The best order of 6 unequal ions in a linear harmonic trap

6 classical particles move on the x axis: 5 of kind A (charge q = 2, trap energy x²) and 1 of kind B (charge q = 9, trap energy 4.5x²). A pair at distance r adds qq′/r. Find the order in the ground state, and enclose its energy E₀.

Bounds, including the cost of other orders, are rounded outwards (lower ones down, upper ones up), and the closest rival's energy down and its slack up. Percentages come from the printed bounds.

Clusters first. Write each trap energy as kx²/2. The k total 19, so Lagrange's identity bounds the trap energy below by Σ_pairs kk′r²/38, and each pair can be minimized alone.
pair | number | energy | best r | minimum
AA | 10 | (2/19)r² + 4/r | 2.668 | 2.2485
AB | 5 | (9/19)r² + 18/r | 2.668 | 10.1184
So E₀ ≥ 73.07. The sum of a triple's three such pair energies has the minimum (certified as below) AAA 7.526 (×10), ABA 23.715 (×10). Each pair lies in 4 triples, and dividing the total by 4 gives E₀ ≥ 78.10. The 15 clusters of 4, divided by 6, give 83.39. The 6 clusters of 5, divided by 4, give 87.14.

In a fixed order each pair energy is convex in x′ − x, so it lies above its tangent at trial positions, a constant force qq′/r². The particles then decouple. With G the net force on one from the others, minimizing kx²/2 − Gx gives E ≥ E_trial − Σ (kx − G)²/(2k) for that whole order. Take AAABAA at −3.19, −2.15, −1.22, 0.33, 1.99, 3.08. For each later particle, a row gives the distance, the pair energy and the force on that particle.
A₁ | 1.04, 3.84615, 3.6982 | 1.97, 2.03046, 1.0307 | 3.52, 5.11364, 1.4527 | 5.18, 0.7722, 0.1491 | 6.27, 0.63796, 0.1017
A₂ | 0.93, 4.30108, 4.6248 | 2.48, 7.25806, 2.9266 | 4.14, 0.96618, 0.2334 | 5.23, 0.76482, 0.1462
A₃ | 1.55, 11.6129, 7.4922 | 3.21, 1.24611, 0.3882 | 4.3, 0.93023, 0.2163
B₄ | 1.66, 10.84337, 6.5322 | 2.75, 6.54545, 2.3802
A₅ | 1.09, 3.66972, 3.3667
particle | G | kx | slack
A₁ | −6.4324 | −6.38 | 0.00069
A₂ | −4.2328 | −4.3 | 0.0011
A₃ | −2.4412 | −2.44 | 3.6×10⁻⁷
B₄ | 2.9591 | 2.97 | 6.6×10⁻⁶
A₅ | 3.9362 | 3.98 | 0.00048
A₆ | 6.2111 | 6.16 | 0.00065
The rows' pair energies sum to 12.40041 + 13.29014 + 13.78924 + 17.38882 + 3.66972, and the trap adds 30.22355. The minimum for AAABAA is therefore in [90.7589, 90.7619].

trial for AAABAA | lower | upper | gap/E₀
equal spacing 1.3 from −3.45, matched to the equilibrium | 70 | 94 | 26%
equilibrium rounded to 0.1 | 90.40 | 90.82 | 0.46%
equilibrium rounded to 0.01 | 90.7589 | 90.7619 | 0.0033%
equilibrium rounded to 0.001 | 90.761561 | 90.761595 | 3.7×10⁻⁵%
Measured from the final upper bound, the cluster bounds leave 19%, 14%, 8.1% and 4.0%.

The closest rival, AAAABA, taken at −3.27, −2.24, −1.36, −0.51, 1, 2.9, has the unbalanced forces 0.056, −0.117, −0.007, 0.18, −0.158, 0.007, so it can't go below its energy less its slack, 92.051 − 0.014 = 92.037. Certifying all 3 orders (up to reflection) at their equilibria, in interval arithmetic, took under 0.01 s.
rank | order | spacings | E, at least
1 | AAABAA | 1.05, 0.93, 1.55, 1.66, 1.10 | 90.761591
2 | AAAABA | 1.02, 0.88, 0.85, 1.50, 1.90 | 92.05
3 | AAAAAB | 1.01, 0.86, 0.81, 0.82, 1.50 | 94.88
The first equilibrium's energy is at most 90.761592. So 90.761591 ≤ E₀ ≤ 90.761592, and the ground state is AAABAA. Any inequivalent order costs at least 1.2 more, about 1.3% of E₀.